Lower bounds from spin-reflection positivity for an acyclic C₉H₁₁ radical in the Pariser–Parr–Pople model

The molecule is C₉H₁₁, with the SMILES [CH2]C(=C)C=CC(=C)C=C. Its nine carbons, numbered in that order, have one π orbital each, and the eight bonds are 1–2–3, 4–5–6–7, 8–9, 2–4 and 6–8. The Hamiltonian is H = −t Σ hᵢⱼ + U Σ nᵢ↑nᵢ↓ + Σ Vᵢⱼ(nᵢ − 1)(nⱼ − 1), where hᵢⱼ = Σσ (c†ᵢσ cⱼσ + h.c.) hops along a bond. Here t = 2.4 eV and U = 11.13 eV. The geometry is idealized as flat, with bonds of 1.4 Å and 120° angles; 1–2–4–5, 2–4–5–6, 4–5–6–8 and 5–6–8–9 are trans. The last sum has each pair of atoms once. At r Å apart, Vᵢⱼ is the Mataga–Nishimoto form U/(1 + Ur/14.4) rounded to 0.01 eV, which at the shortest distances gives 5.35 eV at 1.40 Å, 3.87 eV at 2.425 Å and 3.52 eV at 2.80 Å.

E(M) is the lowest energy of this finite lattice model with nine π electrons and Sᶻ = M, that is, with total spin at least M. We certify these energies and the spin gap.

Bounds are rounded outwards (lower ones down, upper ones up), unless marked ≈. Differences and percentages come from the printed numbers, and errors marked < are rounded up.

Atoms 1, 3, 4, 6 and 9 form one sublattice, against four in the other, and we start from half the difference, M = 1/2. Exchange particles and holes for the down spins, with a sign on one sublattice. A state becomes a 126×126 matrix W, indexed by the occupations a of five up electrons and b of five down holes. H acts as L(W) = TW + WT + D∘W, where T is the spinless hopping, ∘ multiplies entries, and D(a, b) = ½Σᵢⱼ Vᵢⱼ(aᵢ − bᵢ)(aⱼ − bⱼ) with Vᵢᵢ = 11.13 eV. Moving one electron from atom 1 to 2 costs D = 11.13 − 5.35 = 5.78 eV. The matrix V has no eigenvalue below 4.66 eV, so the cross term −a·Vb is minus a Gram matrix.

Replacing a Hermitian W by |W| can't raise that term and changes no other, so some lowest state has W₀ ⪰ 0 (Lieb). If W ≻ 0 and L(W) ⪰ eW, then E(1/2) tr(W₀W) = tr(W₀L(W)) ≥ e tr(W₀W). This matrix form of Barta's bound needs only 126×126 factorizations for 15,876 amplitudes. The Hückel levels are ±4.886, ±4.058, ±2.122, ±1.115 and 0 eV. W = 1 has L(W) = 2T, so the lowest five give e ≈ 2×(−12.181) = −24.362 eV. The best determinant found gives −12.80785 eV and a converged Lanczos vector −14.54730 eV. Errors below are measured from the latter, as shares of the correlation energy between the two, 1.73945 eV.

The matrix exp(−βT) is a projected spin-density-wave state, and multiplying its entries by exp(−gD), a Jastrow factor, keeps it positive (β and g are in 1/eV). With tr W² = 1 and δ = 10⁻⁷ added to the diagonal, the largest e and the Rayleigh quotient bracket E(1/2) (a dash is below −100):

β | g = 0 | g = 0.02 | g = 0.05 | g = 0.07 | g = 0.1
0.15 | [−17.6, −10.6] | [−18.1, −9.9] | [−18.8, −8.9] | [−19.2, −8.2] | [−19.8, −7.2]
0.3 | [−49, −13.1] | [−20.1, −13.1] | [−16.2, −12.7] | [−16.6, −12.2] | [−17.4, −11.3]
0.4 | [–, −13.2] | [−44, −13.5] | [−15.8, −13.58] | [−15.7, −13.3] | [−16.5, −12.6]
0.7 | [–, −12.4] | [–, −13.2] | [−31, −13.99] | [−19.3, −14.16] | [−16.0, −13.99]
1.5 | [–, −11.6] | [–, −12.6] | [−53, −13.69] | [−37, −14.09] | [−29, −14.23]
3 | [–, −11.4] | [–, −12.4] | [−73, −13.57] | [−57, −14.00] | [−43, −14.18]

The best lower bound here, at β = 0.4 and g = 0.07, errs by 66%, and the best upper bound, at β = 1.5 and g = 0.1, by 18%. The latter state's own lower bound is worse than that of W = 1. Lanczos vectors grown from W = 1 needn't be positive, so δ is tuned for their lower bounds.

steps | least eigenvalue of W | δ | E(1/2) ≥ | error | E(1/2) ≤ | error
4 | −0.03 | 0.1 | −17.36 | 162% | −12.634 | 110%
8 | −0.01 | 0.1 | −16.60 | 118% | −14.248 | 17%
12 | −0.009 | 0.1 | −18.47 | 226% | −14.503 | 2.5%
16 | −0.002 | 0.03 | −19.68 | 295% | −14.5448 | 0.14%
24 | −9×10⁻⁵ | 0.001 | −15.28 | 42% | −14.54726 | 0.0023%
32 | 2×10⁻⁶ | 3×10⁻⁵ | −14.574 | 1.5% | −14.54730 | <0.0006%

After 88 Lanczos steps, W's eigenvalues begin 0.855, 0.295, 0.218, 0.210 and 0.179. With δ = 10⁻⁹ it proves −14.54731 ≤ E(1/2) ≤ −14.54730 eV, in 0.2 s. Other sectors go the same way.

M | size of W | free electrons | E(M) ≥ | E(M) ≤ | E(M) − E(M − 1)
1/2 | 126 | −24.362 | −14.5474 | −14.5473 | –
3/2 | 84 | −22.132 | −13.2311 | −13.2310 | [1.3162, 1.3164]
5/2 | 36 | −17.888 | −10.8393 | −10.8392 | [2.3917, 2.3919]
7/2 | 9 | −9.772 | −5.6839 | −5.6838 | [5.1553, 5.1555]
9/2 | 1 | 0.000 | 0.0000 | 0.0000 | [5.6838, 5.6839]

So the ground state is a doublet, and the lowest state of higher spin is 1.3162 to 1.3164 eV above it, against 2.230 eV for free electrons.